A sum of squares for six Majorana fermions with eight couplings

The γᵢ are Hermitian, with γᵢγⱼ + γⱼγᵢ = 2δᵢⱼ, and act on 8 states, of both fermion parities. A string is a Hermitian product such as iγ₁γ₂, and squares to 1. Enclose the lowest eigenvalue E₀ of
  (a) H = −3iγ₁γ₄ − 2iγ₂γ₆ + 3iγ₃γ₆ + 2γ₁γ₂γ₃γ₄ − γ₁γ₂γ₃γ₆ + 3γ₁γ₃γ₄γ₅ + 3γ₁γ₃γ₄γ₆ − γ₂γ₃γ₄γ₆
  (b) H = −2iγ₁γ₄ − iγ₂γ₆ + iγ₃γ₆ + γ₁γ₂γ₃γ₄ + 2γ₁γ₂γ₃γ₆ + γ₁γ₃γ₄γ₅ + 2γ₁γ₃γ₄γ₆ + γ₂γ₃γ₄γ₆

Bounds are rounded outwards (lower ones down, upper ones up). Unless stated otherwise, percentages come from the rounded numbers as printed.

(a) Giving each term its own lowest eigenvalue, E₀ ≥ −18. The aim is to write the energy as a constant plus squares A†A, whose means cannot be negative. Take
  A₁ = 3iγ₁γ₄ + 4γ₁γ₃γ₄γ₆ − γ₂γ₆ + 2iγ₁γ₂γ₃γ₄
    A₁†A₁ = 30 + 24iγ₃γ₆ + 8γ₁γ₂γ₃γ₄ − 16iγ₂γ₆
  A₂ = γ₂ + 3γ₆ + 3γ₅ − 4γ₁γ₃γ₄
    A₂†A₂ = 35 + 8γ₁γ₂γ₃γ₄ + 24γ₁γ₃γ₄γ₆ + 24γ₁γ₃γ₄γ₅
  A₃ = 3γ₆ − iγ₁γ₂γ₃ + iγ₂γ₃γ₄ − 3iγ₁γ₄γ₆
    A₃² = 20 − 6γ₁γ₂γ₃γ₆ − 6γ₂γ₃γ₄γ₆ − 18iγ₁γ₄
Let W = 3A₁†A₁ + 3A₂†A₂ + 4A₃², and compare it with the energy term by term:
operator | coefficient in W | in 24H
iγ₁γ₄ | 4·(−18) = −72 | −72
iγ₂γ₆ | 3·(−16) = −48 | −48
iγ₃γ₆ | 3·24 = 72 | 72
γ₁γ₂γ₃γ₄ | 3·8 + 3·8 = 48 | 48
γ₁γ₂γ₃γ₆ | 4·(−6) = −24 | −24
γ₁γ₃γ₄γ₅ | 3·24 = 72 | 72
γ₁γ₃γ₄γ₆ | 3·24 = 72 | 72
γ₂γ₃γ₄γ₆ | 4·(−6) = −24 | −24
1 | 3·30 + 3·35 + 4·20 = 275 | 0
So 24H = W − 275. As ⟨W⟩ ≥ 0, E₀ ≥ −275/24 ≥ −11.4584.

For an upper bound, start from the state with iγ₁γ₄ = iγ₂γ₆ = 1, iγ₃γ₅ = −1. With c = cos θ and s = sin θ, U = exp(iθG/2) has U†PU = cP + i·sPG if P anticommutes with G. Apply U in turn for
  G = iγ₂γ₃, c₁ = 3/5, s₁ = −4/5
  G = iγ₂γ₅, c₂ = 12/13, s₂ = −5/13
Only products of the fixed strings have nonzero means in the starting state, so ⟨iγ₁γ₄⟩ = 1, ⟨iγ₂γ₆⟩ = c₁c₂ = 36/65, ⟨iγ₃γ₆⟩ = ⟨γ₁γ₃γ₄γ₆⟩ = s₁ = −4/5, ⟨γ₁γ₂γ₃γ₄⟩ = c₁s₂ = −3/13, ⟨γ₁γ₂γ₃γ₆⟩ = ⟨γ₂γ₃γ₄γ₆⟩ = 0, ⟨γ₁γ₃γ₄γ₅⟩ = −c₁c₂ = −36/65. This gives ⟨H⟩ = −3 − 2·(36/65) + 3·(−4/5) + 2·(−3/13) + 3·(−36/65) + 3·(−4/5) = −717/65 ≤ −11.0307.

Hence −11.4584 ≤ E₀ ≤ −11.0307, a gap of 3.9% of the trial energy's depth below the spectrum's mean (at 0). Numerically (uncertified) E₀ ≈ −11.2560, so the upper bound has 53% of the slack. Of the unrounded lower bound's slack in the ground state, in shares rounded to add up, the squares in turn hold 21%, 43%, 36%.

(b) Term by term, E₀ ≥ −11. Take
  A₁ = 8iγ₁γ₄ + 10γ₁γ₃γ₄γ₆ − 2γ₂γ₆ − 2γ₅γ₆ + 4iγ₁γ₂γ₃γ₄ + γ₁γ₂γ₅γ₆ + 2γ₂γ₄γ₅γ₆
    A₁†A₁ = 193 + 160iγ₃γ₆ + 40γ₁γ₂γ₃γ₄ + 40γ₁γ₃γ₄γ₅ − 80iγ₂γ₆ − 20γ₂γ₃γ₄γ₅ − 40γ₁γ₂γ₃γ₅ + 16iγ₁γ₂γ₃γ₄γ₅γ₆
  A₂ = 2iγ₁γ₄ + 4iγ₃γ₆ − 2γ₁γ₃γ₄γ₆ − 2iγ₁γ₂ − iγ₂γ₃ + iγ₂γ₄ + iγ₃γ₅
    A₂² = 31 + 16γ₁γ₃γ₄γ₆ − 8iγ₃γ₆ + 4γ₁γ₂γ₃γ₄ + 4γ₁γ₃γ₄γ₅ − 16iγ₁γ₄ + 16γ₁γ₂γ₃γ₆ + 8γ₂γ₃γ₄γ₆ + 4γ₁γ₂γ₃γ₅ + 2γ₂γ₃γ₄γ₅
Let W = A₁†A₁ + 10A₂²:
operator | in W | in 80H
iγ₁γ₄ | 10·(−16) = −160 | −160
iγ₂γ₆ | −80 | −80
iγ₃γ₆ | 160 + 10·(−8) = 80 | 80
γ₁γ₂γ₃γ₄ | 40 + 10·4 = 80 | 80
γ₁γ₂γ₃γ₆ | 10·16 = 160 | 160
γ₁γ₃γ₄γ₅ | 40 + 10·4 = 80 | 80
γ₁γ₃γ₄γ₆ | 10·16 = 160 | 160
γ₂γ₃γ₄γ₆ | 10·8 = 80 | 80
γ₂γ₃γ₄γ₅ | −20 + 10·2 = 0 | 0
γ₁γ₂γ₃γ₅ | −40 + 10·4 = 0 | 0
iγ₁γ₂γ₃γ₄γ₅γ₆ | 16 | 0
1 | 193 + 10·31 = 503 | 0
So 80H = W − 503 − 16iγ₁γ₂γ₃γ₄γ₅γ₆. As ⟨W⟩ ≥ 0 and no string's mean exceeds 1 in size, E₀ ≥ (−503 − 16)/80 = −6.4875.

For an upper bound, start from the state with iγ₁γ₃ = iγ₄γ₅ = −1, iγ₂γ₆ = 1. Apply U in turn for
  G = γ₂γ₃γ₄γ₆, c₁ = 21/29, s₁ = 20/29
  G = iγ₂γ₃, c₂ = 3/5, s₂ = −4/5
  G = iγ₂γ₅, c₃ = 12/13, s₃ = −5/13
  G = iγ₂γ₄, c₄ = 24/25, s₄ = −7/25
Then ⟨iγ₁γ₄⟩ = s₁c₄ + c₁s₂c₃s₄ = 38256/47125, ⟨iγ₂γ₆⟩ = c₂c₃c₄ = 864/1625, ⟨iγ₃γ₆⟩ = s₂ = −4/5, ⟨γ₁γ₂γ₃γ₄⟩ = c₂s₃ = −3/13, ⟨γ₁γ₂γ₃γ₆⟩ = −c₁c₃c₄ + s₁s₂s₄ = −4592/9425, ⟨γ₁γ₃γ₄γ₅⟩ = −c₂c₃c₄ = −864/1625, ⟨γ₁γ₃γ₄γ₆⟩ = s₁s₂c₄ + c₁c₃s₄ = −6756/9425, ⟨γ₂γ₃γ₄γ₆⟩ = −c₁s₂s₃ = −84/377. This gives ⟨H⟩ = −2·(38256/47125) − 864/1625 − 4/5 − 3/13 + 2·(−4592/9425) − 864/1625 + 2·(−6756/9425) − 84/377 ≤ −6.3486.

Hence −6.4875 ≤ E₀ ≤ −6.3486, a gap of 2.2% of the trial energy's depth below the spectrum's mean (at 0). Numerically E₀ ≈ −6.3973, so the lower bound has 65% of the slack. The squares hold 22%, 78%, and the leftover terms 0%.